Ising model on the ABC-stacked triangular lattice, with J₁, J₂, J₃ and h

The infinite ABC-stacked triangular lattice consists of the integer points (x, y, z) with x − y ≡ z mod 3, with metric R² = x² + xy + y² + 4z². Each site has a spin σ = ±1, and H = Σ J σᵢσⱼ − Σ h σᵢ, counting each pair once, with couplings labelled by symmetry class.

class | R² | example | pairs per site
1 | 3 | (0,0,0) to (1,1,0) | 3
2 | 5 | (0,0,0) to (1,0,1) | 3
3 | 8 | (0,0,0) to (0,2,1) | 3

Bound the ground-state energy per site, E₀, for (J₁, J₂, J₃, h) = (3, 1, −2, 13), (10, 5, 1, 1), (3, 1, 1, 26), (5, 5, 4, 52), (6, 5, 1, 42) and (4, 3, 4, 44).

With spatial averages M = ⟨σ⟩ and C = ⟨σᵢσⱼ⟩, the energy per site is E = 3J₁C₁ + 3J₂C₂ + 3J₃C₃ − hM. An inequality that holds in every state of a small cluster can be averaged over all the cluster's symmetry images. That makes it a linear constraint on these moments in any configuration, periodic or not. Below, a, b, c, … are the values on a cluster's sites, in order, and brackets give the classes of their pairs. Each step adds a constraint that the last optimum violates, and minimizes E again. The steps were picked from a wider search, with the final certificate known.

For (3, 1, −2, 13), E = −13M + 9C₁ + 3C₂ − 6C₃. Term by term, E ≥ −31 at the moments (M, C₁, C₂, C₃) = (1, −1, −1, 1).
On the pair a (0,0,0), b (1,1,0) [in class 1], L₁ = ⟨(1−a)(1−b)⟩ = 1 − 2M + C₁ ≥ 0. It was −2 at the last optimum; now linear programming gives E ≥ −18 at (0, −1, −1, 1).
On the equilateral triangle a (2,−1,0), b (0,0,0), c (1,1,0) [all pairs in class 1], ⟨(a+b+c)²⟩ = 3 + 6C₁ ≥ 1, as the sum is odd, so L₂ = 1 + 3C₁ ≥ 0. It was −2; now E ≥ −49/3 at (1/3, −1/3, −1, 1).
On (0,0,0), (1,0,1) [in class 2], L₃ = ⟨(1−a)(1−b)⟩ = 1 − 2M + C₂ ≥ 0. It was −2/3; now E ≥ −43/3 at (1/3, −1/3, −1/3, 1).
On the tetrahedron a (2,−1,0), b (0,0,0), c (1,1,0), d (1,0,1) [ab, ac, bc in class 1; ad, bd, cd in 2], ⟨(a+b+c+d−1)²⟩ = 5 − 8M + 6C₁ + 6C₂ ≥ 1, so L₄ = 2 − 4M + 3C₁ + 3C₂ ≥ 0. It was −4/3; now E ≥ −13 at (1/3, −1/3, 1/9, 1).
On (0,0,0), (1,1,0), (0,2,1) [ab in 1; bc in 2; ac in 3], (a+b−c)² ≥ 1 gives L₅ = 1 + C₁ − C₂ − C₃ ≥ 0. It was −4/9; now E ≥ −25/2 at (1/2, 0, 0, 1).
The certificate is E + 25/2 = (15/4)L₁ + (11/8)L₄ + (9/8)L₅ + (39/8)(1 − C₃), in which no term is negative. From above, a search of periodic cells suggests σ = −1 only at (0,0,0), with periods (2,0,−1), (2,−2,1), (0,2,1) (4-site cell). Per cell 6 of 12, 6 of 12 and 0 of 12 pairs are antiparallel, which matches the optimum, so E₀ = −25/2.
Relative to the ordering energy (a uniformly random configuration’s energy minus this one’s), 25/2, the gap went 148%, 44%, 31%, 15%, 4.0%, 0, and dropping one constraint reopens it to 15% (L₄) or 4.0% (L₅). Dropping just L₁ costs nothing. For general couplings the multipliers are (3h − 6J₁ − 6J₂)/4 on L₁, (6J₁ + 6J₂ − h)/8 on L₄, (18J₁ − 6J₂ − 3h)/8 on L₅ and (6J₂ + 3h − 18J₁ − 24J₃)/8 on (1 − C₃). Varying h alone, the proof holds for 8 ≤ h ≤ 16. Below 8 the structure is beaten by σ = −1 only where y ≡ 0 mod 2 (2-site cell), with moments (0, −1/3, −1/3, 1).

For (10, 5, 1, 1), E = −M + 30C₁ + 15C₂ + 3C₃. With L₁ to L₅, E ≥ −55/2 at (−1/2, −1/3, −1, −1).
On (0,0,0), (1,1,0), (1,0,1) [ab in 1; ac, bc in 2], (a+b+c)² ≥ 1 gives L₆ = 1 + C₁ + 2C₂ ≥ 0. It was −4/3; now E ≥ −18 at (0, −1/3, −1/3, −1).
On the sites of L₅, (a+b+c)² ≥ 1 gives L₇ = 1 + C₁ + C₂ + C₃ ≥ 0. It was −2/3; now E ≥ −16 at (0, −1/3, −1/3, −1/3).
On a (0,0,0), b (1,1,0), c (−1,2,0), d (1,0,1), e (0,2,1) [ab, ac, bc, de in 1; ad, bd, be, ce in 2; ae, cd in 3], ⟨(a+b+c+d+e)²⟩ = 5 + 8C₁ + 8C₂ + 4C₃ ≥ 1, so L₈ = 1 + 2C₁ + 2C₂ + C₃ ≥ 0. It was −2/3; now E ≥ −14 at (0, −1/3, −1/3, 1/3).
The certificate is E + 14 = (51/8)L₂ + (1/4)L₄ + (33/8)L₆ + 3L₈. Take σ = −1 only where y + 2z ≡ 0, 1 mod 4 (4-site cell). Per cell 8 of 12, 8 of 12 and 4 of 12 pairs are antiparallel, which matches the optimum, so E₀ = −14.
Relative to the ordering energy, 14, the gap went 96%, 29%, 14%, 0, and dropping one constraint reopens it to 36% (L₂), 2.4% (L₄), 20% (L₆) or 14% (L₈). As M = (1/8)L₂ − (1/4)L₄ + (3/8)L₆, any configuration within ε of E₀ has −ε ≤ M ≤ (1/11)ε.

For (3, 1, 1, 26), E = −26M + 9C₁ + 3C₂ + 3C₃. With L₁ to L₈, E ≥ −17 at (1, 1, 1, −1).
On (0,0,0), (0,2,1) [in class 3], L₉ = ⟨(1−a)(1−b)⟩ = 1 − 2M + C₃ ≥ 0. It was −2; now E ≥ −13 at (1/2, 0, 0, 0).
On the sites of L₈, ⟨(a+b+c+d+e−2)²⟩ = 9 − 20M + 8C₁ + 8C₂ + 4C₃ ≥ 1, so L₁₀ = 2 − 5M + 2C₁ + 2C₂ + C₃ ≥ 0. It was −1/2; now E ≥ −63/5 at (3/5, 1/5, 1/5, 1/5).
On the octahedron a (0,0,0), b (1,1,0), c (−1,2,0), d (1,0,1), e (−1,1,1), f (0,2,1) [ab, ac, bc, de, df, ef in 1; ad, ae, bd, bf, ce, cf in 2; af, be, cd in 3], ⟨(a+b+c+d+e+f−3)²⟩ = 15 − 36M + 12C₁ + 12C₂ + 6C₃ ≥ 1, so L₁₁ = 7 − 18M + 6C₁ + 6C₂ + 3C₃ ≥ 0. It was −4/5; now E ≥ −37/3 at (2/3, 1/3, 1/3, 1/3).
The certificate is E + 37/3 = 7L₁ + L₃ + 2L₉ + (1/3)L₁₁. Take σ = −1 only where 2x + z ≡ 0 mod 6 (6-site cell). Per cell 6 of 18, 6 of 18 and 6 of 18 pairs are antiparallel, which matches the optimum, so E₀ = −37/3.
Relative to the ordering energy, 37/3, the gap went 38%, 5.4%, 2.2%, 0, and dropping one constraint reopens it to 19% (L₁), 5.4% (L₃), 22% (L₉) or 2.2% (L₁₁). The simpler choice of σ = −1 only at (0,0,0), with periods (1,0,1), (3,−2,−1), (1,2,−1) (4-site cell) has moments (1/2, 0, 1/3, 0), so the certificate's nonzero term is L₃ = 1/3, and it lies 1/3 above the lower bound.

For (5, 5, 4, 52), E = −52M + 15C₁ + 15C₂ + 12C₃. With L₁ to L₁₁, E ≥ −64/3 at (1/3, −1/3, 1/3, −1/3).
The certificate is E + 64/3 = (9/2)L₉ + 2L₁₀ + (11/6)L₁₁. Take σ = −1 only where 2x + z ≡ 0, 2 mod 6 (6-site cell). Per cell 6 of 18, 12 of 18 and 12 of 18 pairs are antiparallel, and the moments are (1/3, 1/3, −1/3, −1/3), so E₀ = −64/3.
Relative to the ordering energy, 64/3, dropping one constraint reopens the gap to 32% (L₉), 1.0% (L₁₀) or 6.9% (L₁₁). The simpler choice of σ = −1 only at (0,0,0), with periods (1,0,1), (3,−2,−1), (1,2,−1) (4-site cell) has moments (1/2, 0, 1/3, 0), so the certificate's nonzero term is L₁₀ = 1/6, and it lies 2·(1/6) = 1/3 above the lower bound.

For (6, 5, 1, 42), E = −42M + 18C₁ + 15C₂ + 3C₃. With L₁ to L₁₁, E ≥ −19 at (1/2, 0, 0, 2/3).
The certificate is E + 19 = (21/4)L₁ + (9/4)L₃ + (9/4)L₄ + L₁₁. Take σ = −1 only where y + 2z ≡ 0 mod 4 (4-site cell). Per cell 6 of 12, 6 of 12 and 2 of 12 pairs are antiparallel, which matches the optimum, so E₀ = −19.
Relative to the ordering energy, 19, dropping one constraint reopens the gap to 4.1% (L₁), 3.2% (L₃), 16% (L₄) or 2.6% (L₁₁). For general couplings the multipliers are (6J₁ − 18J₂ − 30J₃ + 3h)/8 on L₁, (6J₂ + 3h − 18J₁ − 30J₃)/8 on L₃, (6J₁ + 6J₂ − 6J₃ − h)/8 on L₄ and J₃ on L₁₁. Varying J₂ alone, the proof holds for 2 ≤ J₂ ≤ 22/3. Below 2 the structure is beaten by σ = −1 only where 2x + z ≡ 0 mod 6 (6-site cell), with moments (2/3, 1/3, 1/3, 1/3).

For (4, 3, 4, 44), E = −44M + 12C₁ + 9C₂ + 12C₃. With L₁ to L₁₁, E ≥ −59/3 at (1/3, −1/3, 1/3, −1/3).
On a (1,−2,0), b (2,−1,0), c (0,0,0), d (3,0,0), e (1,1,0), f (−1,2,0), g (2,2,0), k (0,3,0), l (2,−2,1), m (0,−1,1), o (3,−1,1), p (1,0,1), r (−1,1,1), s (2,1,1), t (0,2,1), u (1,3,1), add these lines, whose means follow the arrows:
  −3(a + d + f + g + k + l + m + o + r + u) − 5(b + c + s + t) − 7(e + p) → −64M
  ab + ac + bc + bd + be + ce + cf + de + ef + eg + ek + gk + lm + lp + mp + op + os + pr + ps + pt + rt + st + su + tu → 24C₁
  al + am + bl + bo + bp + cm + cp + cr + do + ds + es + et + fr + ft + gs + gu + kt + ku → 18C₂
  ap + bm + bs + cl + ct + dp + eo + er + eu + fp + gt + ks → 12C₃
Over 2¹⁶ states the least sum is −26, so L₁₂ = 13 − 32M + 12C₁ + 9C₂ + 6C₃ ≥ 0. It was −2/3; now E ≥ −19 at (1/2, 0, 1/3, 0).
The certificate is E + 19 = 6L₉ + L₁₂. Take σ = −1 only at (0,0,0), with periods (1,0,1), (3,−2,−1), (1,2,−1) (4-site cell). Per cell 6 of 12, 4 of 12 and 6 of 12 pairs are antiparallel, which matches the optimum, so E₀ = −19.
Relative to the ordering energy, 19, the gap went 3.5%, 0, and dropping one constraint reopens it to 55% (L₉) or 3.5% (L₁₂). For general couplings the multipliers are (3h − 6J₁ − 12J₂ − 18J₃)/4 on L₁, (6J₃ + 3h − 18J₁ − 12J₂)/8 on L₉, (4J₂ + 3h − 18J₁ − 18J₃)/8 on L₁₁ and (6J₁ + 6J₃ − h)/4 on L₁₂. Varying h alone, the proof holds for 44 ≤ h ≤ 48. Below 44 the structure is beaten by σ = −1 only where 2x − y + z ≡ 0, 2 mod 6 (6-site cell), with moments (1/3, −1/9, 1/9, −1/3). Above 48 it is beaten by σ = −1 only where 2x + z ≡ 0 mod 6 (6-site cell), with moments (2/3, 1/3, 1/3, 1/3).

The searches whose results were kept took 1 s.